Local-energy lower bounds in the S sector of (K⁻, μ⁻, d)

Particle 1 is a kaon of mass 4.672, 2 is a muon of mass 1, and 3 is a deuteron of mass 17.75, idealized as nonrelativistic point charges in continuous space. With ħ, e and the muon's mass set to 1,
H = p₁²/9.344 + p₂²/2 + p₃²/35.5 − 1/r₁ − 1/r₂ + 1/r₁₂,
where r₁ and r₂ are measured from particle 3 and p₃ = −p₁ − p₂.
The S sector has L = 0 and even parity. Its continuum starts at E∞ = −1.84925519…, the 1s energy of (K⁻, d), whose reduced mass is about 3.699. Bound the bottom E₁ of its spectrum from below without knowing any higher level, with gaps relative to |E∞|.

Bounds are rounded outwards (lower ones down, upper ones up). Gaps come from the printed numbers, as does the final percentage, which is rounded up.

Barta's inequality. Take φ = exp(−S), which needn't be normalizable. Writing ψ = φf gives ⟨H⟩ = ∫ |φ|² Σᵢ|∇ᵢf|²/(2mᵢ) + ⟨Hφ/φ⟩, so E₁ is at least the infimum of the local energy Hφ/φ = V + Σᵢ(ΔᵢS − |∇ᵢS|²)/(2mᵢ). The poles of the potential V cancel if S's slope in each distance is exactly that pair's reduced mass times its attraction, here 3.6985104 × 1, (71/75) × 1 and −(584/709) × 1. That gives S₀ ≈ 3.69851r₁ + 0.946667r₂ − 0.823695r₁₂ and, with θᵢ the angle at particle i,
Hφ/φ ≈ −2.734 + 0.652 cos θ₁ + 0.780 cos θ₂ − 0.197 cos θ₃.
This is least on a straight line, since a stationary triangle would need all three cosines' coefficients to share a strict sign. With particle 1, 2 or 3 in the middle it is −2.803, −3.059 or −1.105, so E₁ ≥ −3.06. Dropping the repulsion and p₃² gives −2.836, which is better. From above, 111 Hylleraas terms reach only −1.8492241, so the bound is E₁ ≤ E∞ ≤ −1.8492551.

Cubic corrections. Take S = S₀ + P/(ℓ² + r₁² + r₂²) with ℓ = 1, where the cubic P leaves those slopes unchanged wherever two particles meet. Hφ/φ is concave in P, so the best P solves a convex problem. Its terms were dropped one at a time, always the one least missed on a sample of triangles. The table admits them in the reverse order, and gives the best bound so far:
term added | E₁ ≥ | gap/|E∞|
r₁₂² | −3.06 | 0.65
r₂(r₁² − r₁₂²) | −3.06 | 0.65
r₁³ | −2.86 | 0.55
r₂³ | −2.368 | 0.28
r₁(r₂² − r₁₂²) | −2.252 | 0.22
[r₁r₂(r₁ + r₂ − r₁₂) + r₁₂(r₁² + r₂²)/2] | −2.241 | 0.21
r₁₂³ | −2.044 | 0.11
r₁₂(r₁² − r₂²) | −1.987 | 0.074
r₁² | −1.969 | 0.065
r₂² | −1.963 | 0.062
With all the terms, ℓ = 0.2 gives −2.065, ℓ = 0.5 gives −1.997, ℓ = 3 gives −2.031 and ℓ = 6 gives −2.205.

Certificates. Clearing denominators turns Hφ/φ − E into a polynomial of degree 11, and its Bernstein coefficients are checked to be nonnegative on boxes of size and shape that cover all triangles, however large. With P's coefficients rounded, which can cost a little,
P = 0.41r₁₂² − 0.92r₁³ − 0.46r₂³ − 0.46r₂(r₁² − r₁₂²) proves E₁ ≥ −2.371;
P = 0.36r₁₂² − 0.59r₁³ − 0.43r₂³ − 0.15r₁(r₂² − r₁₂²) − 0.29r₂(r₁² − r₁₂²) proves E₁ ≥ −2.257;
P = 0.332r₁₂² − 1.19r₁³ − 0.939r₂³ − 0.593r₁₂³ − 0.937r₁(r₂² − r₁₂²) − 0.922r₂(r₁² − r₁₂²) − 0.293r₁₂(r₁² − r₂²) + 1.03[r₁r₂(r₁ + r₂ − r₁₂) + r₁₂(r₁² + r₂²)/2] proves E₁ ≥ −1.989. On a few triangles, the local energy of S₀ compares as follows with that for the last P, whose three parts use the unrounded slopes:
r₁, r₂, r₁₂ | Hφ/φ for S₀ | S's three slopes | V | terms linear in S | quadratic term | Hφ/φ
0.3, 0.6, 0.3 | −2.80 | 3.51, 0.524, −0.365 | −1.67 | 2.88 | −2.08 | −0.87
0.3, 0.6, 0.9 | −1.11 | 3.63, 0.970, −0.283 | −3.889 | 4.445 | −1.637 | −1.081
0.3, 1.5, 1.2 | −2.80 | 3.57, 0.133, 0.255 | −3.167 | 3.494 | −1.638 | −1.311
0.3, 1.5, 1.8 | −1.11 | 3.72, 0.477, 0.0136 | −3.4444 | 3.5006 | −1.9037 | −1.8475
0.6, 0.3, 0.3 | −3.06 | 3.00, 0.905, −0.472 | −1.67 | 2.56 | −2.06 | −1.17
0.6, 3, 3 | −1.92 | 3.59, 0.0900, 0.281 | −1.6667 | 1.6521 | −1.8476 | −1.8622
1.5, 0.6, 1.2 | −2.50 | 2.37, 1.13, −0.0483 | −1.50 | 2.25 | −1.53 | −0.78
1.8, 2.4, 3 | −1.72 | 2.79, 0.554, 0.206 | −0.64 | 0.43 | −1.40 | −1.61

What holds the cubic bound down at ℓ = 1. The dual optimum (uncertified) is a distribution over the triangles where Hφ/φ is least. Each row merges nearby triangles and shows the heaviest:
weight | r₁, r₂, r₁₂
57% | 0.59, 1.80, 2.13
18% | ≈ 0, 1.44, 1.44 (flat)
16% | infinitely large, as 1.00 : 1.00 : ≈ 0 (flat)
4% | 0.319, 0.319, ≈ 0 (flat)
3% | infinitely large, as 1.00 : ≈ 0 : 1.00 (flat)
1% | 0.617, ≈ 0, 0.617 (flat)
1% | all others

Higher degrees. Take S = S₀ + P/(ℓ² + r₁² + r₂²)ⁿ, with P of degree 2n + 1 and ℓ from a coarse scan:
n | coefficients | ℓ | E₁ ≥ | gap/|E∞| | seconds
1 | 10 | 1 | −1.963 | 0.062 | 2
2 | 40 | 2 | −1.849528 | 1.5e-4 | 40
3 | 98 | 3 | −1.8492738 | 1.0e-5 | 80
At n = 2 the proof falls short of the optimum on sampled triangles by over 15% of the gap, so these functions may allow a better bound.
At n = 3 the search stopped at its tolerance, 1e-5 of the energy.
So −1.8492738 ≤ E₁ ≤ −1.8492551. That doesn't decide whether the μ⁻ binds, but any binding is under 0.0011% of |E∞|.